Entropy of a four-state model with anisotropic exclusions on the square lattice

Each site of the infinite square lattice is in one of the states a, b, c, d. Neighbours along x may not form the pairs bc, bd, cc or dd, and neighbours along y may not form the pairs aa, bc, bd, cc or cd, in either order. All allowed configurations have weight 1. Bound κ = lim Z^(1/N), where Z sums these weights on a rectangle of N sites with free boundaries. The entropy per site is ln κ.

Bounds are rounded outwards (lower ones down, upper ones up), and the gaps between them come from the printed numbers.

Let λₙ and μₙ be the growth factors of Z per row on an open strip and on a cylinder, with rows of n sites along x. Building Z column by column instead uses a matrix S that is symmetric, because the weights are mirror symmetric. Rayleigh's principle for S, with half of a strip as trial vector, gives κ^(n−m) ≥ λₙ/λₘ for odd m < n, and tr Sⁿ gives κⁿ ≤ μₙ for even n (Calkin–Wilf).

Each growth factor is the top eigenvalue of a transfer matrix T. Rows equivalent under spatial symmetry form one class, as do those joined by a slash, which continue alike. Entry (i, j) sums the weights of all rows of class j that can follow one of class i. Rows that are forbidden, or that nothing can follow, are left out.

Strip of 1, on a, b, c, d: T = [0 1 1 1; 1 1 0 0; 1 0 0 0; 1 0 0 1] has the characteristic factor x³ − x² − 3x + 1, so λ₁ ≈ 2.1701.
Strip of 2, on aa, ab, ac, ad, bb, cd: T = [0 0 0 0 1 2; 0 1 1 1 1 0; 0 1 1 1 0 0; 0 1 1 1 0 1; 1 2 0 0 1 0; 1 0 0 1 0 0] maps (17, 35, 25, 29, 34, 13) to (60, 123, 89, 102, 121, 46), so 123/35 ≤ λ₂ ≤ 89/25. Numerically, λ₂ ≈ 3.5320. Closing it changes nothing, so μ₂ = λ₂.
Cylinder of 3, on aaa, aab, aac/aad, abb, acd, bbb: T = [0 0 0 0 0 1; 0 0 0 1 2 1; 0 0 0 1 2 0; 0 1 2 2 0 1; 0 1 2 0 1 0; 1 3 0 3 0 1] maps (4, 9, 5, 14, 5, 19) to (19, 43, 24, 66, 24, 92), so 66/14 ≤ μ₃ ≤ 92/19. Numerically, μ₃ ≈ 4.7731.
Cylinder of 4, on aaaa, aaab, aaac, aaad, aabb, aacd, abab, abac, abad, abbb, acac, acad, acdc, adad, adcd, bbbb, cdcd: T = [0 0 0 0 0 0 0 0 0 0 0 0 0 0 0 1 2; 0 0 0 0 0 0 0 0 0 1 0 0 1 0 1 1 0; 0 0 0 0 0 0 0 0 0 1 0 0 1 0 1 0 0; 0 0 0 0 0 0 0 0 0 1 0 0 1 0 1 0 1; 0 0 0 0 1 2 0 0 0 2 0 0 0 0 0 1 0; 0 0 0 0 1 2 0 0 0 0 0 0 0 0 1 0 0; 0 0 0 0 0 0 1 2 2 2 1 2 0 1 0 1 0; 0 0 0 0 0 0 1 2 2 1 1 2 0 1 0 0 0; 0 0 0 0 0 0 1 2 2 1 1 2 1 1 0 0 0; 0 1 1 1 2 0 1 1 1 3 0 0 0 0 0 1 0; 0 0 0 0 0 0 1 2 2 0 1 2 0 1 0 0 0; 0 0 0 0 0 0 1 2 2 0 1 2 1 1 0 0 0; 0 1 1 1 0 0 0 0 1 0 0 1 0 1 0 0 0; 0 0 0 0 0 0 1 2 2 0 1 2 2 1 0 0 1; 0 1 1 1 0 2 0 0 0 0 0 0 0 0 1 0 0; 1 4 0 0 4 0 2 0 0 4 0 0 0 0 0 1 0; 1 0 0 2 0 0 0 0 0 0 0 0 0 1 0 0 0] maps (24, 43, 25, 28, 57, 9, 247, 213, 221, 156, 197, 205, 75, 216, 13, 175, 30) to (235, 419, 244, 274, 562, 88, 2425, 2094, 2169, 1534, 1938, 2013, 738, 2118, 127, 1717, 296), so 419/43 ≤ μ₄ ≤ 296/30. Numerically, μ₄ ≈ 9.8218.

Each eigenvalue lies between a Rayleigh quotient and the largest ratio (Tv)ᵢ/vᵢ of a positive vector (Collatz–Wielandt), and what follows uses those enclosures unrounded, or the exact values. The table takes the best m, and gives the least gap so far in ln κ over the entropy, Δ ≈ 0.565 per site. The time at n = 5 includes finding μ₅.
n | m | κ ≥ | κ ≤ | gap/Δ | time
2 | 1 | 1.6275 | 1.8794 | 25% | <0.01 s
3 | 1 | 1.6802 | – | 20% | <0.01 s
4 | 3 | 1.7377 | 1.7704 | 3.3% | <0.01 s
5 | 3 | 1.7419 | – | 2.9% | 0.02 s
6 | 5 | 1.7501 | 1.7612 | 1.1% | 0.08 s
7 | 5 | 1.7517 | – | 0.96% | 0.09 s
8 | 7 | 1.7553 | 1.7598 | 0.45% | 2 s
9 | 7 | 1.7561 | – | 0.37% | 2 s

Parity matters here: μ₃^(1/3) = 1.684 is below κ. The trial vector may also weight the states a, b, c, d along each side of the strip: (30, 1, 1, 1) lifts √(λ₃/λ₁) from 1.6802 to 1.7421, and (30, 1, 1, 1) lifts √(λ₅/λ₃) from 1.7419 to 1.7576. Strips and cylinders with rows along y give 1.723 ≤ κ ≤ 1.779 up to n = 6.

Altogether 1.7576 ≤ κ ≤ 1.7598, so 0.5639 ≤ ln κ ≤ 0.5653. With activities exp(∓0.2) for state a, μ₈ gives κ ≤ 1.6027 and κ ≤ 1.9379. By convexity, with κ ≥ 1.7576, its share ρ of the sites obeys 0.461 ≤ ρ ≤ 0.489.